The one-dimensional soft-Coulomb model of He₂⁺

Three electrons on a continuous line repel by w(r) = 1/√(r² + 1), in atomic units. Fixed nuclei of charges 2 and 2 at x = −3 and 3 attract each with v(x) = −2/√((x + 3)² + 1) − 2/√((x − 3)² + 1). E is the lowest doublet. Nuclear repulsion is not included.

Bounds, including those on v, orbital energies and Onsager's cost, are rounded outwards (lower ones down, upper ones up). Gaps and the percentage recovered come from the printed numbers.

Cutting the line at ±11 with Neumann conditions can only lower E, and v ≥ −0.391 outside. With one, two or three electrons out there, their repulsion dropped and the rest bounded as below, the energy is at least −3.468 − 0.391 = −3.859, −1.828 − 2 × 0.391 = −2.610 or −3 × 0.391 = −1.173. So a lower bound for |x| < 11 holds on the whole line, up to −3.859.

At the nuclei, v(3) = −2/√37 − 2 = −2.329. Inside the cuts, orbitals 1 to 5 have energies of at least −1.828, −1.817, −1.223, −1.056, −0.810. Dropping w gives E ≥ −2 × 1.828 − 1.817 = −5.473.

Onsager: w is positive definite, so the three electrons with countercharges 1.2 and 1.2 at −3 and 3 have energy ≥ 0, self-terms included. In place of their repulsion, v becomes −0.8/√((x + 3)² + 1) − 0.8/√((x − 3)² + 1), at a cost of ½(3 + 1.2² + 1.2²)w(0) + 1.44w(6) ≤ 3.177. The new levels inside the cuts give E ≥ −2 × 0.673 − 0.636 − 3.177 = −5.159, recovering 29% of w's effect (about 1.07).

A preliminary trial state gives E ≤ −4.39. Bazley's inequality w ≥ P[P(w + c)⁻¹P]⁻¹P − c holds for any projection P and shift c > 0. If P keeps the orbital products with energy under the cutoff −4.39 + 3c, all others stay at or above −4.39, and a finite matrix gives the bound. Projected singly, the pairs in the orbitals (1,1,2), even or odd under exchange, would trade means for harmonic means:
pair | number | ⟨w⟩ | 1/⟨1/(w + 0.05)⟩ − 0.05
(1,1) even | 1 | 0.464 | 0.294
(1,2) odd | 1.5 | 0.466 − 0.287 ≈ 0.179 | 0.172
(1,2) even | 0.5 | 0.466 + 0.287 ≈ 0.753 | 0.689
First order is about −5.473 + 0.464 + 1.5 × 0.179 + 0.5 × 0.753 ≈ −4.364. The cutoff −4.24 keeps 20 doublets and gives −4.421. The best trial state's main configurations in the first eight orbitals have these uncertified weights.
orbitals | energy | in that matrix's lowest state | in the best trial state
(1,1,2) | −2 × 1.828 − 1.817 = −5.473 | 0.9758 | 0.9605
(1,2,5) | −1.828 − 1.817 − 0.810 = −4.455 | 0.0114 | 0.0156
(1,2,3) | −1.828 − 1.817 − 1.223 = −4.868 | 0.0054 | 0.0062
(1,1,4) | −2 × 1.828 − 1.056 = −4.712 | 0.0046 | 0.0047
(1,3,4) | −1.828 − 1.223 − 1.056 = −4.107 | left out | 0.0037
(2,3,3) | −1.817 − 2 × 1.223 = −4.263 | 0.0016 | 0.0030
(2,4,4) | −1.817 − 2 × 1.056 = −3.929 | left out | 0.0015
all others | – | 0.0012 | 0.0048

Rayleigh–Ritz with walls at ±11 gives upper bounds, and gaps are relative to w's effect, 1.07.
c | cutoff | Neumann states | lower | upper | gap | time
0.05 | −4.24 | 20 | −4.421 | −4.386 | 3.3% | 30 ms
0.3 | −3.49 | 67 | −4.4049 | −4.3957 | 0.86% | 40 ms
0.7 | −2.29 | 272 | −4.4004 | −4.3982 | 0.21% | 70 ms
1.5 | 0.11 | 1225 | −4.39907 | −4.39875 | 0.030% | 1.0 s
With fewer states, Neumann cuts at ±5 give −4.501 inside but only −4.670 outside, and walls there give −4.289. Neumann cuts at ±7 give −4.402 inside and −4.153 outside, and walls there give −4.397. Altogether −4.39907 ≤ E ≤ −4.39875.

Moving the two nuclei gives:
distance | nuclear repulsion | that plus E
5 | 4w(5) = 0.7845 | [−3.76090, −3.75999]
5.5 | 4w(5.5) = 0.7155 | [−3.74987, −3.74891]
6 | 4w(6) = 0.657596 | [−3.74148, −3.74115]
6.5 | 4w(6.5) = 0.6082 | [−3.73639, −3.73539]
7.5 | 4w(7.5) = 0.5287 | [−3.7309, −3.7284]
The total rises at each step outwards.